Weighted clusters for the spin-1/2 Heisenberg model on a bond-depleted simple cubic lattice, J = (1, 1, 1)

Spins 1/2 sit on an infinite simple cubic lattice with 1/6 of its bonds removed. Its 3D cell has eight sites (A1 to A8), and A6(0,0,1) is A6 shifted by (0,0,1) cells. Each cell's 20 bonds form three symmetry classes:
class 1, J₁ = 1: A1–A2, A3–A6, A4–A8, A5–A7 (making dimers)
class 2, J₂ = 1: A1–A3, A1–A5, A2–A6, A2–A7, A3–A4, A4–A5, A6–A8, A7–A8 (making squares)
class 3, J₃ = 1: A1–A6(0,0,1), A1–A7(−1,−1,0), A2–A3(1,0,1), A2–A5(0,−1,0), A3–A8(−1,−1,0), A4–A6(0,1,0), A4–A7(−1,0,−1), A5–A8(0,0,1) (making squares)
H = Σ J Sᵢ·Sⱼ counts each bond once, with ħ = 1. Bound the ground-state energy per site, e.

Bounds are rounded outwards (lower ones down, upper ones up), and a tiny safety margin can shift even round values. Gaps and percentages come from the printed numbers.

Let c₁, c₂, c₃ be the means of ⟨S·S⟩ over each class. Then e = 0.5 c₁ + c₂ + c₃. Adding angular momenta shows c₁ + 2c₂ + 2c₃ ≥ −7/4 on a five-arm star (A1, A2, A3, A5, A6(0,0,1), A7(−1,−1,0)). Multiplying by 0.5 gives e ≥ −0.8750.

Any state bounds e from above. These repeat a unit along the given cell vectors, perhaps with commuting or disjoint gates on top, so that interval arithmetic can evaluate them on the infinite lattice.
optimized unit | repeated by | e ≤
16 unentangled spins | (1,1,1) (1,0,0) (0,1,−1) | −0.625 + 10⁻⁶
16 spins with 40 commuting gates exp(−iθSᶻSᶻ), one a bond, in local axes | (1,1,1) (1,0,0) (0,1,−1) | −0.7617
one 16-site cluster | (1,1,1) (1,0,0) (0,1,−1) | −0.7270
one 16-site cluster joined by four 4-site gates | (1,1,1) (1,0,0) (0,1,−1) | −0.7765

For Anderson's cluster bound, spread one cell's total couplings, 4 for c₁, 8 for c₂ and 8 for c₃, over the matching terms in a cluster, to make an operator W. Averaged over its symmetry copies, ⟨W⟩ = 8e in the ground state, so e ≥ λ/8 for its lowest eigenvalue λ. The weights can be tuned, and other terms added with weights that cancel over equivalent places, since neither changes that average. These are six of 50 clusters tried with tuned weights, each the best trade-off of bound and simplicity in its size range, except IV, picked as a weaker contrast:
I, A1 with its five neighbours and one further site: A1, A2, A6(0,0,1), A7(−1,−1,0), A4(0,−1,1), A3, A5
II, A1 with its five neighbours and three further sites: A1, A2, A6(0,0,1), A7(−1,−1,0), A4(0,−1,1), A3, A5, A3(0,0,1), A5(−1,−1,0)
III, A1 with its five neighbours and five further sites: A1, A2, A3, A5, A4, A6(0,0,1), A7(−1,−1,0), A6, A7, A5(0,−1,0), A3(1,0,1)
IV, a square with eight of its twelve neighbours: A1, A2, A6, A3, A4, A5, A7, A8, A4(0,−1,0), A5(0,−1,0), A7(−1,−1,0), A8(−1,−1,0)
V, A1 with its five neighbours and seven further sites: A1, A2, A3, A5, A4, A6(0,0,1), A7(−1,−1,0), A6, A7, A8(0,0,1), A8(−1,−1,0), A5(0,−1,0), A3(1,0,1)
VI, a class-2 square with its twelve neighbours: A1, A3, A4, A5, A2, A6, A7, A8, A2(0,1,0), A6(0,1,0), A6(0,0,1), A8(0,0,1), A2(−1,0,−1), A7(−1,−1,0), A7(−1,0,−1), A8(−1,−1,0)

The table has certified lower bounds on e, with the number of free weights in brackets. The gap is from a row's best bound to the best trial state's energy, relative to that energy's magnitude, 0.7765.
cluster | sites | bonds by class | equal weights | tuned weights | added pair terms | added four-site terms | gap | seconds
I | 7 | 1+2+4 | −0.9526 | −0.8751 (1) | −0.8751 (2) | none free | 13% | <0.1
II | 9 | 3+2+4 | −0.9827 | −0.8751 (2) | −0.8751 (7) | −0.8751 (28) | 13% | 0.2
III | 11 | 3+6+4 | −0.9442 | −0.8698 (4) | −0.8617 (15) | not run | 11% | 0.3
IV | 12 | 4+10+4 | −1.0598 | −0.9440 (4) | −0.9413 (6) | −0.9399 (46) | 21% | 1
V | 13 | 3+8+6 | −0.9191 | −0.8587 (6) | −0.8459 (23) | not run | 8.9% | 2
VI | 16 | 4+12+8 | −0.9272 | −0.8490 (2) | −0.8453 (3) | not run | 8.9% | 16
On VI, tuned weights close 52% of the gap from −0.9272 and added pair terms 2.5%. The 11 sites of III beat the 12 of IV by 0.0782.

Number the sites of VI from 1 to 16. Each row's terms share its weight evenly.
for | terms | equal weight | mean in a ground state of that W | tuned weight
c₁ | 1–5, 2–6, 3–8, 4–7 | 4 | −0.358 | 4
c₂ | 1–2, 1–4, 2–3, 3–4 | 8/3 | −0.240 | 7.7
c₂ | 5–6, 5–7, 6–8, 7–8 | 8/3 | −0.387 | 0.2
c₂ | 9–10, 11–12, 13–15, 14–16 | 8/3 | −0.520 | 0.1
c₃ | 1–11, 1–14, 2–13, 2–16, 3–10, 3–15, 4–9, 4–12 | 8 | −0.366 | 8
Equal weights let c₂ be −0.520 on 9–10 but −0.240 on the equivalent 1–2. Tuning gives these two terms the weights 0.025 and 1.9, and both means become −0.324 in a mixture of the tuned W's lowest states. For total Sᶻ = 0, 1, 2, 3, 4, W's lowest levels are −6.7913, −6.7206, −6.5733, −6.3337, −5.9651, and no other sector goes below the least of them. With these rounded weights, interval Cholesky factorization proves W ≥ −6.7914, so e ≥ −0.8490.

That optimum still tells apart operators that the lattice makes equivalent. Added terms equalize the set below.
added terms | mean beforehand | weight
S·S on 1–3, 2–4 | 0.200 | −1
S·S on 5–8, 6–7 | 0.233 | 1
The five earlier weights are now 4, 7.4, 0.5, 0.1, 8. With this rounding, W ≥ −6.7628, so e ≥ −0.8454, a gain of 0.0036. The table's −0.8453 comes from a separate certificate, with the weights tuned to seven decimals.

The best lower bound is the table's entry for VI with added pair terms, whose certificate isn't printed. So −0.8453 ≤ e ≤ −0.7765, which is 0.1515 to 0.2203 below the unentangled state's −0.625. Quantum Monte Carlo on 768 sites at temperature 1/40 gives an uncertified −0.7812 ± 0.0001, 93% of the way from the lower bound to the upper.
uncertified mean | optimum of cluster VI | best trial state | difference × coefficient in e
c₁ | −0.3403 | −0.3099 | 0.0152
c₂ | −0.3262 | −0.3155 | 0.0107
c₃ | −0.3488 | −0.3060 | 0.0428
The last column adds up to 0.0687, which differs from cluster VI's gap of 0.0688 owing to rounding.

Retuning cluster V, without added terms, at other values of J₃ gives these bounds, beside its uncertified means:
J₃ | e ≥ | c₁ | c₂ | c₃
0.25 | −0.6388 | −0.39 | −0.39 | −0.20
0.5 | −0.6987 | −0.37 | −0.38 | −0.27
0.75 | −0.7736 | −0.35 | −0.36 | −0.32
1.25 | −0.9513 | −0.31 | −0.32 | −0.38
1.5 | −1.0497 | −0.29 | −0.30 | −0.40
2 | −1.2589 | −0.26 | −0.27 | −0.43
Used as a trial state at another J₃, the original ground state has energy e + (c₃)(J₃ − 1), which can't be below that row's bound. Since e ≤ −0.7765, J₃ = 2 gives c₃ ≥ (−1.2589 + 0.7765)/1 ≥ −0.483 and J₃ = 0.25 gives c₃ ≤ (−0.6388 + 0.7765)/(−0.75) ≤ −0.183.